The magnetization curve of the spin-(½, ½, 1) Heisenberg period-three chain

Each cell n ∈ ℤ has spins aₙ, bₙ and cₙ of lengths ½, ½ and 1 (ħ = 1), and

H = H₀ − h Sᶻ_total, with H₀ = Σₙ [−aₙ·bₙ + 1.5 bₙ·cₙ + 0.5 cₙ·aₙ₊₁].

Bound M, the ground state's Sᶻ per cell, for h ≥ 0.

Bounds on energies, M and h are rounded outwards (lower ones down, upper ones up). Widths come from the printed bounds.

Let e(h) be the ground-state energy per cell. At h = 1.8, the translates of

K = −0.7 a₂·b₂ − 0.3 a₃·b₃ + 0.3 b₁·c₁ + 1.2 b₂·c₂ + 0.3 c₁·a₂ + 0.2 c₂·a₃ − 1.2 aᶻ₂ − 0.6 aᶻ₃ − 0.5 bᶻ₁ − 1.4 bᶻ₂ + 0.1 bᶻ₃ − 0.6 cᶻ₁ − 1.2 cᶻ₂

add up to H. The lowest sectors of K begin at −3.200 for total Sᶻ = 3/2 (47 states), −3.215 for 5/2 (23), −3.225 for 7/2 (7) and −2.85 for 9/2 (1). So e(1.8) ≥ −3.225.

Below, L ≤ e comes in the same way from clusters of up to ten spins, with optimized weights. These are separate certificates, which are not printed, and L(1.8) = −3.20299 improves on the bound from K. A matrix-product state with ⟨H₀⟩ ≤ ε and magnetization m (both rounded safely) gives e ≤ U = ε − hm, rounded up. Reversing all spins shows that M ≥ 0 for h > 0. A ground state at h is a trial state at h′, so (h′ − h)M ≤ U(h) − L(h′), and the best h′ on each side gives the last column. A cluster certificate proves M = 2 for h > 2.225.

h | ε | m | U | L | proved M
0 | −2.06551 | 0 | −2.06551 | −2.06634 | within ±0.011
0.2 | −2.0655 | 0 | −2.0655 | −2.0676 | 0 to 0.039
0.4 | −2.0655 | 0 | −2.0655 | −2.0732 | 0 to 0.26
0.6 | −1.8849 | 0.3691 | −2.1063 | −2.117 | 0.16 to 0.57
0.8 | −1.6314 | 0.7264 | −2.2125 | −2.22 | 0.47 to 0.96
1 | −1.40264 | 1 | −2.40264 | −2.4035 | 0.913 to 1.001
1.2 | −1.40264 | 1 | −2.60264 | −2.6031 | 0.9957 to 1.0004
1.4 | −1.40264 | 1 | −2.80264 | −2.80282 | 0.9978 to 1.0007
1.6 | −1.40264 | 1 | −3.00264 | −3.00278 | 0.9991 to 1.0018
1.8 | −1.40264 | 1 | −3.20264 | −3.20299 | 0.9995 to 1.0043
2 | −1.40264 | 1 | −3.40264 | −3.40349 | 0.99 to 1.28
2.2 | 0.1307 | 1.7205 | −3.6544 | −3.6572 | 1.25 to 1.98
2.4 | 0.75 | 2 | −4.05 | −4.05 | 2

The trial energy −2.06551 exceeds L(0.4) by at most 0.00769, so M ≤ 0.00769/(0.4 − h) below 0.4. For 0 < h ≤ 0.3, this keeps M within 0 to 0.077. The trial state at h = 0 has, averaged over n, ⟨aₙ·bₙ⟩ = 0.118, ⟨bₙ·cₙ⟩ = −0.980 and ⟨cₙ·aₙ₊₁⟩ = −0.956.

The trial energy −1.40264 − h exceeds L(1) by at most 0.00086 and L(2) by at most 0.00085, so 1 − 0.00086/(h − 1) ≤ M ≤ 1 + 0.00085/(2 − h) in between. For 1.25 ≤ h ≤ 1.75, this keeps M within 0.9965 to 1.0034, where 1 is 1/2 of saturation. The trial state at h = 1 has, averaged over n, ⟨aᶻₙ⟩ = 0.456, ⟨bᶻₙ⟩ = 0.009, ⟨cᶻₙ⟩ = 0.535, ⟨aₙ·bₙ⟩ = 0.100, ⟨bₙ·cₙ⟩ = −0.898 and ⟨cₙ·aₙ₊₁⟩ = 0.087.

At h = 1.6, the rows 1.4 and 1.8 give (−2.80282 + 3.00264)/0.2 ≤ M ≤ (−3.00264 + 3.20299)/0.2. That interval depends on the cluster (a run of sites in the order a₁, b₁, c₁, a₂, …) as follows. The row b₁…b₃ beats the −3.225 of K on the same cluster, because K has simple weights in place of the optimal ones.

best of up to three clusters of each length, by the sum of both L | L(1.4) | L(1.8) | M(1.6) | width, as a part of saturation | time
b₁…b₂ | −2.833 | −3.217 | 0.84 to 1.08 | 12% | 0.04 s
c₁…a₃ | −2.8062 | −3.2079 | 0.982 to 1.027 | 2.3% | 0.1 s
b₁…a₃ | −2.8061 | −3.2062 | 0.982 to 1.018 | 1.8% | 0.1 s
b₁…b₃ | −2.80358 | −3.2038 | 0.995 to 1.006 | 0.55% | 0.3 s
c₁…a₄ | −2.80307 | −3.20343 | 0.9978 to 1.0040 | 0.31% | 0.6 s
c₁…b₄ | −2.80301 | −3.20327 | 0.9981 to 1.0032 | 0.26% | 2 s
first table (up to 10 spins) | −2.80282 | −3.20299 | 0.9991 to 1.0018 | 0.14% | 2 s

The rounded table can't prove an exactly flat plateau, but it limits how wide one can be. A state of magnetization M has ⟨H₀⟩ ≥ L + hM for every row of the first table. To be a ground state it must lie at or below every trial energy, which is possible only between the fields listed here for chosen values of M.

M | ⟨H₀⟩ ≥ | lowest h | highest h
0 | −2.06634 | 0 | (−1.8849 + 2.06634)/0.3691 ≤ 0.50
1 | −1.40278 | (−1.40278 + 1.6314)/(1 − 0.7264) ≥ 0.83 | (0.1307 + 1.40278)/(1.7205 − 1) ≤ 2.13